Weighted cluster bounds for the attractive Hubbard model on a two-dimensional net with triangles, hexagons and three sites per cell at n = 1

Spin-½ electrons move on an infinite two-dimensional lattice with sites A, B and C in each cell. Each cell's bonds, with the far end's cell offset in brackets, are of three types:
  α: A–B
  β: A–C, B–C
  γ: A–B(1,0), B–A(0,1)
Coordination numbers are 4 for A and B, and 2 for C.

  H = −Σ_bonds t T_ij + Σ_sites U d_i,

with T_ij = Σ_σ (c†_iσ c_jσ + h.c.), n_i = n_i↑ + n_i↓ and d_i = n_i↑ n_i↓. Here t = 1 and U = −8. There is n = 1 electron per site, and e is the ground-state energy per site. How well do clusters of 2 to 8 sites, and stars, bound e from below?

Bounds are rounded outwards (lower ones down, upper ones up), and levels are rounded down unless marked “about”. Unless stated otherwise, gaps and percentages come from the printed numbers.

Single bonds. Sharing each site's terms equally among its bonds writes H − μ Σ n_i, with μ = −4, as a sum of two-site operators h.
  α, 1 per cell (1 = A, 2 = B): h = −T_12 − 2(d_1 + d_2) + (n_1 + n_2). With N = 0 to 4 electrons the lowest levels are 0, 0, 1 − √5 ≥ −1.2361, 0 and 0.
  β, 2 per cell (1 = A, 2 = C): h = −T_12 − 2 d_1 − 4 d_2 + n_1 + 2 n_2. The levels are 0, 1.5 − 0.5√5 ≥ 0.3819, −1, 1.5 − 0.5√5 ≥ 0.3819 and 0.
  γ, 2 per cell (1 = A, 2 = B): the same h as α.
A cell has ⟨Σ n_i⟩ = 3, so e ≥ [−1.2361 + 2 × (−1) + 2 × (−1.2361) − 4 × 3]/3 ≥ −5.9028.

Stars. Give each site its own terms, with μ = −4, and half of each of its bonds. Its neighbours then enter through a single orbital 2, with hopping ½√(Σt²).
  A and B: Σt² = 4 × 1², so h = −T_12 − 8 d_1 + 4 n_1, with lowest levels 0, 2 − √5 ≥ −0.2361, 2 − 2√2 ≥ −0.8285, 2 − √5 ≥ −0.2361 and 0 for N = 0 to 4.
  C: Σt² = 2 × 1², so h = −√0.5 T_12 − 8 d_1 + 4 n_1, with lowest levels 0, 2 − 1.5√2 ≥ −0.1214, 2 − √6 ≥ −0.4495, 2 − 1.5√2 ≥ −0.1214 and 0 for N = 0 to 4.
So e ≥ [2 × (−0.8285) − 0.4495 − 4 × 3]/3 ≥ −4.7022.

Upper bounds come from trial states. Uncorrelated sites, filled at random so as to minimize just the on-site terms, have energy −4. A BCS state (on-site pair amplitudes up to 0.47) gives e ≤ −4.4003. Separate strips holding 14/15 of the bonds, in matrix-product states of bond dimension 120, give e ≤ −4.4355. A gap is the distance from a lower bound to −4.4355, relative to the energy −4 + 4.4355 = 0.4355 gained over the uncorrelated sites.

Anderson's clusters. Averaging a ground state over the lattice's symmetries keeps its energy and gives equivalent terms equal means. The equivalent sites are A ~ B. So if a cluster operator h has the same total coefficient, for each type of term, as one cell of H − μ Σ n_i, then 3e − 3μ = ⟨h⟩, which is at least the lowest level λ of h over all sectors of particle number and Sᶻ. Each bound has its own best μ, and a cluster's means refer to a mixture of the lowest states of h with the right density. Several clusters (I, II, …) may share h, and then their λ add. In equal sharing, each of them counts once for every symmetric copy that it has per cell. The table gives the lower bound on e when each total is shared equally, and when the shares are optimized. Sites are named by position, so B10 is site B of cell (1,0).
row | sites | shape | bonds | largest sector | equal weights | optimized | gap | seconds
(a) | A00 B00 C00; A00 C00 B10 | triangle; path | 1α 2β; 1β 1γ | 9 | −5.2820 | −5.1780 | 170% | 0.2
(b) | A00 B00 C00 A01 | triangle, one dangling site | 1α 2β 1γ | 36 | −5.0228 | −4.8182 | 88% | 0.1
(c) | A00 A10 B10 C10 A11 | triangle, two dangling sites | 1α 2β 2γ | 100 | −4.8109 | −4.5962 | 37% | 0.2
(d) | A00 B00 C00 A01 B01 C01 | two triangles | 2α 4β 1γ | 400 | −5.0572 | −4.7535 | 73% | 0.4
(e) | A01 B10 A11 B11 C11 A12 | triangle, three dangling sites | 1α 2β 3γ | 400 | −4.7945 | −4.5777 | 33% | 0.8
(f) | A00 B00 C00 A01 A11 B11 C11 | two triangles | 2α 4β 2γ | 1225 | −4.7962 | −4.6882 | 58% | 0.8
(g) | A01 B10 A11 B11 C11 A12 B21 | triangle, four dangling sites | 1α 2β 4γ | 1225 | −4.7987 | −4.5376 | 23% | 0.9
(h) | A00 B00 C00 A01 B10 A11 B11 C11 | two triangles, 6-ring | 2α 4β 4γ | 4900 | −4.6924 | −4.6642 | 53% | 3
(i) | A00 A10 B10 C10 A11 B11 C11 B21 | two triangles, two dangling sites | 2α 4β 3γ | 4900 | −4.7654 | −4.5444 | 25% | 9
With equal weights (d), (f) and (g) each lose to some smaller cluster. Optimized, (c) with 5 sites beats every equal-weight row. At equal size, optimized (e) beats (d), (g) beats (f) and (i) beats (h) despite having fewer bonds.

Number the sites as listed, from 1. Row (a) has bonds α 12, β 13 23 in I and β 12, γ 13 in II. Its optimized weights, at μ = −3.81, round to
  h on I = −T_12 − 1.48(T_13 + T_23)/2 − 5.04(d_1 + d_2)/2 − 8.01 d_3 + 1.67(n_1 + n_2)/2 + 3.82 n_3.
  h on II = −0.52 T_12 − 2 T_13 − 7.52 d_1 − 3.44 d_3 + 0.01 d_2 + 4 n_1 + 1.95 n_3 − 0.01 n_2.
With 0, 1, 2, … electrons the lowest levels are about 0.00, −0.42, −2.367, −1.43, −2.372, −1.39, −2.07 on I; 0.00, −0.13, −1.737, −1.735, −1.731, 0.73, 0.93 on II. The proved minima give e ≥ [−2.3721 − 1.7374 − 3.81 × 3]/3 ≥ −5.1799. A separate certificate, not shown, has less rounded coefficients, and its own minima over all particle numbers give −5.1780.

Row (c) has bonds α 23, β 24 34, γ 13 35. Its optimized weights, at μ = −3.84, round to
  h = −T_23 − 0.48 T_24 − 1.52 T_34 − 2(T_13 + T_35)/2 − 0.85(d_1 + d_5)/2 − 0.71 d_2 − 14.44 d_3 − 8 d_4 + 0.44(n_1 + n_5)/2 + 0.24 n_2 + 7 n_3 + 3.84 n_4.
The levels are about 0.00, −0.30, −2.12, −1.99, −2.268, −2.13, −2.269, −2.05, −2.20, −1.10, −0.96. The proved minimum gives e ≥ [−2.2693 − 3.84 × 3]/3 ≥ −4.5965. A separate certificate with less rounded coefficients gives −4.5962.

Row (e) has bonds α 34, β 35 45, γ 14 23 46. Its optimized weights, at μ = −3.86, round to
  h = −T_34 − 0.61 T_35 − 1.39 T_45 − 1.8(T_14 + T_46)/2 − 0.2 T_23 − 0.57(d_1 + d_6)/2 + 0.07 d_2 − 2.52 d_3 − 12.98 d_4 − 8 d_5 + 0.29(n_1 + n_6)/2 − 0.03 n_2 + 1.13 n_3 + 6.33 n_4 + 3.86 n_5.
The levels are about 0.00, −0.21, −1.90, −1.97, −2.142, −2.150, −2.155, −2.158, −2.143, −2.05, −1.98, −0.98, −0.84. The proved minimum gives e ≥ [−2.1585 − 3.86 × 3]/3 = −4.5795. A separate certificate with less rounded coefficients gives −4.5777.

Row (g) has bonds α 34, β 35 45, γ 14 23 37 46. In its certificate, at μ = −3.86, h is the sum over rows of the coefficient times the average of the operators.
operators | equal share | mean at equal shares (uncertified) | optimized coefficient, rounded
d_i on A and B, total −16:
  d_1, d_2, d_6, d_7 | 2/3 | 0.70 | −0.37
  d_3, d_4 | 1/3 | 0.27 | −15.63
n_i on A and B, total 7.72:
  n_1, n_2, n_6, n_7 | 2/3 | 1.45 | 0.19
  n_3, n_4 | 1/3 | 0.83 | 7.53
The terms that leave no choice add −T_34 − 2(T_35 + T_45)/2 − 2(T_14 + T_23 + T_37 + T_46)/4 − 8 d_5 + 3.86 n_5.
The levels are about 0.00, −0.16, −1.63, −1.72, −2.022, −1.991, −2.032, −1.999, −2.033, −1.997, −2.029, −1.66, −1.58, −0.95, −0.84. The proved minimum gives e ≥ [−2.0334 − 3.86 × 3]/3 = −4.5378. A separate certificate with less rounded coefficients gives −4.5376. Equal weights let ⟨n_1⟩ exceed ⟨n_3⟩ by 0.62, and the optimum brings both to about 0.99.

Reweighting (g) gains 0.2611, or 72% of its gap at equal weights. By the unrounded bounds of separate runs, reweighting only d_i gives 34% of that gain and only n_i gives 24%.

The gap 0.1021 of (g) splits among the terms of H by the difference of their uncertified means:
term | coefficient per site | mean in the bound | in the best trial state | part of the gap
T_ij on α bonds | −1/3 | 0.5264 | 0.4740 | 0.017
T_ij on β bonds | −2/3 | 0.5708 | 0.5799 | −0.006
T_ij on γ bonds | −2/3 | 0.7020 | 0.4022 | 0.200
d_i on A and B | −16/3 | 0.4250 | 0.4481 | −0.123
d_i on C | −8/3 | 0.4676 | 0.4624 | 0.014

Result: −4.5376 ≤ e ≤ −4.4355, a gap of 23%. The lower bound comes from the separate certificate for row (g). The best mean-field energy found, −4.4003, is too high by 0.0352 to 0.1373.